The Hartree–Fock weight in triplet HSiF, from energy moments

HSiF lies in the yz plane, with z pointing from Si to F and H on the +y side. It has Si–H = 1.50 Å, Si–F = 1.64 Å and ∠HSiF = 114°. Ĥ is the Coulomb Hamiltonian of 12 electrons (12 more are frozen) in 9 orbitals: 6a′² 7a′² 8a′² 2a″² 9a′² 10a′¹ 3a″¹ of Hartree–Fock (ROHF) in cc-pVDZ, and the 2 virtual combinations closest to the STO-3G space. Its rounded integrals define a finite-basis problem, not the continuum one. Energies are in mEh, with totals counted from E(ROHF) = −388.910 Eh. The spin-averaged Fock levels are 6a′ −1573 (91% on F), 7a′ −734 (67% on F), 8a′ −649 (90% on F), 2a″ −648 (96% on F), 9a′ −579 (43% on H), 10a′ −212 (86% on Si), 3a″ −92 (96% on Si), 11a′ 376 (76% on Si) and 12a′ 464 (64% on Si). Percentages are uncertified weights of orbitals on atoms and, below, of vectors in excitations i → a of the ROHF determinant (only the largest are listed).

ψ is the lowest of 1722 ³A″ states (in Cs), with energy E₀. Bound w = |⟨Φ|ψ⟩|², for the ROHF determinant Φ, from its Lanczos coefficients a_k (diagonal) and b_k, which encode its energy moments, and a sharp floor under the second level. Bounds are rounded outwards. Widths are taken from the printed bounds; other table entries, intermediate steps and diagnostics use unrounded values.

As exceptions, (V/D)², the share of the variance and the share of the slack come from the printed numbers.

The second ³A″ level (83% 9a′ → 10a′), rounded down, is β = 222. A verified Cholesky factorization of Ĥ − β plus a rank-one term proves that only ψ lies below it (this step needs the whole matrix, and is not timed below). So w is Φ's whole weight below 222. These are the heaviest excitations in ψ, each with the norm V and mean energy D of its part of ĤΦ, and the first-order weight (V/D)² (all uncertified):
excitation | coupling V | energy D | (V/D)² | weight in ψ
9a′² → 12a′² | 72 | 1456 | 0.0024 | 0.0029
9a′ → 12a′ | 29 | 753 | 0.0015 | 0.0020
7a′² → 11a′² | 74 | 1650 | 0.0020 | 0.0020
9a′² → 10a′ 12a′ | 35 | 1087 | 0.0010 | 0.0016
9a′ → 11a′ | 19 | 682 | 0.00078 | 0.0012

Their V² make up 30% of the variance, b₁² = 209.72². With a₁ = 0, Cantelli's inequality gives w ≥ 222²/(222² + 209.72²) ≈ 0.528. Next, a₂ = 1778.19, so the Ritz values are 889.095 ∓ √(889.095² + 209.72²) = −24.40 and 1802.59. As E₀ is below the first, averaging (Ĥ − 1802.59)² in Φ gives w ≤ (209.72² + 1802.59²)/1826.99² ≈ 0.987 (Gauss). For the other side, the pivots of the Lanczos matrix minus β start from d₁ = −222, with d₂ = 1778.19 − 222 + 209.72²/222 = 1754.3. Closing the chain with a* = β + b₂²/d₂ = 222 + 861.70²/1754.3 = 645.3 makes β an eigenvalue, with the levels −56.6, 222 and 2258.1 (Gauss–Radau) and the lowest eigenvector (1, −0.2699, 0.3314). No spectrum with these moments has less weight below β (Chebyshev–Markov–Stieltjes), so w ≥ 1/(1 + 0.2699² + 0.3314²) ≈ 0.845.

Repeating this for 10 steps (11 ms to find a_k and b_k), the lowest levels also enclose E₀ (Lehmann, Ritz). The last column uses the uncertified w = 0.97453:
k | a_k | b_k | d_k | a* | E₀ ≥ | E₀ ≤ | w ≥ | w ≤ | width/(1 − w)
1 | 0 | 210 | −222 | 24 | −198.2 | 0 | 0.528 | 1 | 19
2 | 1778 | 862 | 1754 | 645 | −56.7 | −24.3 | 0.845 | 0.987 | 5.6
3 | 2814 | 1311 | 2169 | 1015 | −36.6 | −28.4 | 0.935 | 0.981 | 1.8
4 | 3946 | 2207 | 2932 | 1883 | −32.4 | −29.3 | 0.958 | 0.979 | 0.82
5 | 4811 | 2539 | 2928 | 2423 | −31.2 | −29.7 | 0.966 | 0.977 | 0.43
6 | 5789 | 2777 | 3366 | 2513 | −30.57 | −29.90 | 0.9706 | 0.9761 | 0.22
7 | 6640 | 3514 | 4127 | 3214 | −30.34 | −29.98 | 0.9726 | 0.9757 | 0.12
8 | 6951 | 3447 | 3737 | 3402 | −30.23 | −30.03 | 0.9735 | 0.9754 | 0.075
9 | 6559 | 3037 | 3157 | 3144 | −30.18 | −30.06 | 0.9740 | 0.9752 | 0.047
10 | 6098 | 3189 | 2954 | 3665 | −30.153 | −30.091 | 0.97422 | 0.97494 | 0.028

At k = 3, 86% of the slack is in the lower bound, whose spectrum puts 0.051 at 222. The true second level has 0.0012, and the heaviest excited levels have 0.0012 at 222 (83% 9a′ → 10a′), 0.0012 at 609 (26% 9a′ → 11a′) and 0.0014 at 1030 (16% 7a′ 9a′ → 10a′ 11a′), uncertified. Lowering β to 96 or 20 would leave w ≥ 0.837 or 0.474. Knowing E₀ = −30.13 would give Eckart's w ≥ 222/252.13 ≈ 0.880, and Gordon's w ≤ 1/(1 + (30.13/209.72)²) ≈ 0.980, and then [0.958, 0.977] at k = 2, [0.9704, 0.9757] at k = 3 and [0.9728, 0.9752] at k = 4.

Varying ∠HSiF, with new orbitals each time:
∠HSiF | b₁ | a₂ | b₂ | β | w ≥ (Cantelli) | w at k = 2 | w later | heaviest excitation
90° | 208 | 1744 | 862 | 175 | 0.413 | [0.786, 0.987] | [0.9699, 0.9744] at k = 7 | 0.34% 9a′ → 12a′
114° | 210 | 1778 | 862 | 222 | 0.528 | [0.845, 0.987] | [0.9726, 0.9757] at k = 7 | 0.29% 9a′² → 12a′²
120° | 210 | 1779 | 867 | 229 | 0.542 | [0.850, 0.987] | [0.9723, 0.9754] at k = 7 | 0.23% 9a′² → 12a′²
140° | 211 | 1773 | 898 | 224 | 0.529 | [0.837, 0.987] | [0.9692, 0.9733] at k = 7 | 0.27% 9a′ → 11a′
160° | 210 | 1763 | 941 | 143 | 0.317 | [0.700, 0.987] | [0.9657, 0.9692] at k = 9 | 0.40% 9a′ → 11a′